A moment bootstrap for the spinless t–V model on the kagome strip at n = 7/10

Spinless fermions move on an infinite one-dimensional lattice with sites A, B, C, D and E in each cell. Each cell's bonds, with the far end's cell offset in brackets, are of three types:
  α (spokes): A–B, A–C, A–D, A–E, with t = 1
  β (edges): B–D, C–E, with t = 1.5
  γ (edges): D–B(1), E–C(1), with t = 1.5
Coordination numbers are 4 for A, and 3 for B, C, D and E.

  H = Σ_bonds [−t T_ij + V n_i n_j],

with T_ij = c†_i c_j + h.c. and n_i = c†_i c_i. Here V = 1. There are n = 7/10 fermions per site, or 7/2 per cell, and e is the ground-state energy per site. Which families of operators raise the lower bound on e most?

Bounds on e are rounded outwards (lower ones down, upper ones up). Gaps and percentages come from the rounded bounds.

For any operators O_a, the matrix ⟨O_a† O_b⟩ is positive semidefinite. The expectation values (moments) of a ground state averaged over the symmetries of H obey this. So the least energy of all symmetric moments that do, and that have the given density, is a lower bound, which a sum of squares certifies. Sites are named by position, so B1 is site B of cell 1. The equations of motion
  [c(A0), H] = −[c(B0) + c(C0) + c(D0) + c(E0)] + [n(B0) + n(C0) + n(D0) + n(E0)] c(A0),
  [c(B1), H] = −1.5 [c(D0) + c(D1)] − c(A1) + [n(D0) + n(A1) + n(D1)] c(B1)
suggest which O to try.

Positive density matrices on single bonds, kept throughout, give e ≥ −0.57083. At that optimum the amplitudes g = ⟨c†_i c_j⟩ around site A have Σg² = 4 × 0.3354² ≈ 0.450, above Pauli's limit ⟨n⟩(1 − ⟨n⟩) = 0.585 × 0.415 ≈ 0.243. Operators are taken from windows: those of radius 0 to 5, counted in bonds, around the site B0 hold 1, 4, 9, 15, 20 and 25 sites. Taking as O every c_i and c†_i in the largest window gives −0.12246. With windows of radius 0, 1, 2, 3 and 5 this bound is −0.57083, −0.18480, −0.14305, −0.12748 and −0.12246.

Upper bounds come from trial states. Uncorrelated sites, filled at random, have energy 0.784. A Hartree–Fock state with about equal densities on equivalent sites gives e ≤ −0.03359. Matrix-product states of bond dimension 16, 40 and 100 give e ≤ −0.03940, −0.04076 and −0.04091. A gap is the distance from a lower bound to −0.04091, relative to the energy 0.784 + 0.04091 = 0.82491 gained over the uncorrelated sites.

Each round now tries every remaining family and keeps the best. One-site operators fill the window of radius 5, and the others that of radius 4, which has 29 bonds. Here a pair i, j is a bond; a triple i, j, k is any three connected sites; l is two bonds from i; ñ_i = n_i − ½. Adjoints are included. The 6-site ρ is the density matrix of the sites A0 B0 C0 D0 E0 B1. A ground state also has ⟨[H, O]⟩ = 0, which is tried for number-conserving O of low degree whose equation needs no new moments. Each entry is the rise of the rounded lower bound, in percent of the distance 0.08155 from −0.12246 to the upper bound, and 0 stands for anything under 0.05.
family | new moments at first | round 1 | round 2 | round 3 | round 4 | round 5
{n_i, c†_i c_j} | 258 | 59.6 | 0.5 | 0.7 | kept | kept
c_i c_j | 71 | 0 | 0 | 0 | 0 | 0
ñ_i c_j | 403 | 79.8 | kept | kept | kept | kept
ñ_i ñ_j | 69 | 0 | 0 | 0 | 0.6 | kept
c_i c_j c_k | 236 | 0 | 0 | 0 | 0 | 0
c_i c_l | 141 | 0 | 0 | 0 | 0 | 0
6-site ρ | 388 | 52.7 | 2.6 | kept | kept | kept
⟨[H, O]⟩ = 0 | 0 | no equations | 0.1 | 0.2 | 0.2 | 0.2
Once {n_i, c†_i c_j} is in, the gain from ñ_i ñ_j grows from 0% to 0.6%. Most of what {n_i, c†_i c_j} offered in round 1 is also supplied by ñ_i c_j. Most of what 6-site ρ offered in round 1 is also supplied by ñ_i c_j.

In the ladder each row adds to those above it. The last columns are some uncertified means at one optimum. Sums and limits use their unrounded values.
added | moments | largest matrix | seconds for this solve alone | lower bound | gap | T_ij on α | n_i n_j on α | T_ij on β | T_ij on γ | n_i n_j on γ | Σg² | Pauli's limit
bonds only | 8 | 2 | <0.1 | −0.57083 | 64% | 0.671 | 0.314 | 0.543 | 0.543 | 0.457 | 0.450 | 0.243
c_i | 49 | 25 | <0.1 | −0.12246 | 9.9% | 0.269 | 0.379 | 0.343 | 0.560 | 0.414 | 0.072 | 0.220
ñ_i c_j | 452 | 83 | 0.6 | −0.05739 | 2.0% | 0.231 | 0.472 | 0.376 | 0.572 | 0.380 | 0.053 | 0.188
6-site ρ | 783 | 83 | 1 | −0.05531 | 1.7% | 0.231 | 0.475 | 0.374 | 0.576 | 0.382 | 0.054 | 0.188
{n_i, c†_i c_j} | 1004 | 84 | 2 | −0.05477 | 1.7% | 0.232 | 0.475 | 0.375 | 0.575 | 0.383 | 0.054 | 0.189
ñ_i ñ_j | 1224 | 113 | 3 | −0.05430 | 1.6% | 0.233 | 0.476 | 0.376 | 0.574 | 0.384 | 0.054 | 0.189
⟨[H, O]⟩ = 0 | 1224 | 113 | 2 | −0.05416 | 1.6% | 0.233 | 0.474 | 0.376 | 0.572 | 0.384 | 0.054 | 0.190
all the others at once | 1697 | 113 | 4 | −0.05409 | 1.6% | 0.233 | 0.474 | 0.376 | 0.571 | 0.384 | 0.054 | 0.190

From the bound −0.05416 after round 5, leaving out c_i costs 0.01762; ñ_i c_j costs 0.00885; 6-site ρ costs 0.00137; {n_i, c†_i c_j} costs 0.00102; ñ_i ñ_j costs 0.00044; ⟨[H, O]⟩ = 0 costs 0.00014.

The gap 0.01318 of the best bound splits among the terms of H by the difference of their uncertified means:
term | coefficient per site | mean in the bound | in the best trial state | part of the gap
T_ij on α bonds | −0.8 | 0.23307 | 0.24843 | −0.01229
n_i n_j on α bonds | 0.8 | 0.47391 | 0.47870 | 0.00383
T_ij on β bonds | −0.6 | 0.37588 | 0.35308 | 0.01368
n_i n_j on β bonds | 0.4 | 0.41990 | 0.43725 | 0.00694
T_ij on γ bonds | −0.6 | 0.57144 | 0.57509 | −0.00219
n_i n_j on γ bonds | 0.4 | 0.38419 | 0.39218 | 0.00320
These approximate parts add up to 0.01317.

Result: −0.05409 ≤ e ≤ −0.04091, a gap of 1.6%.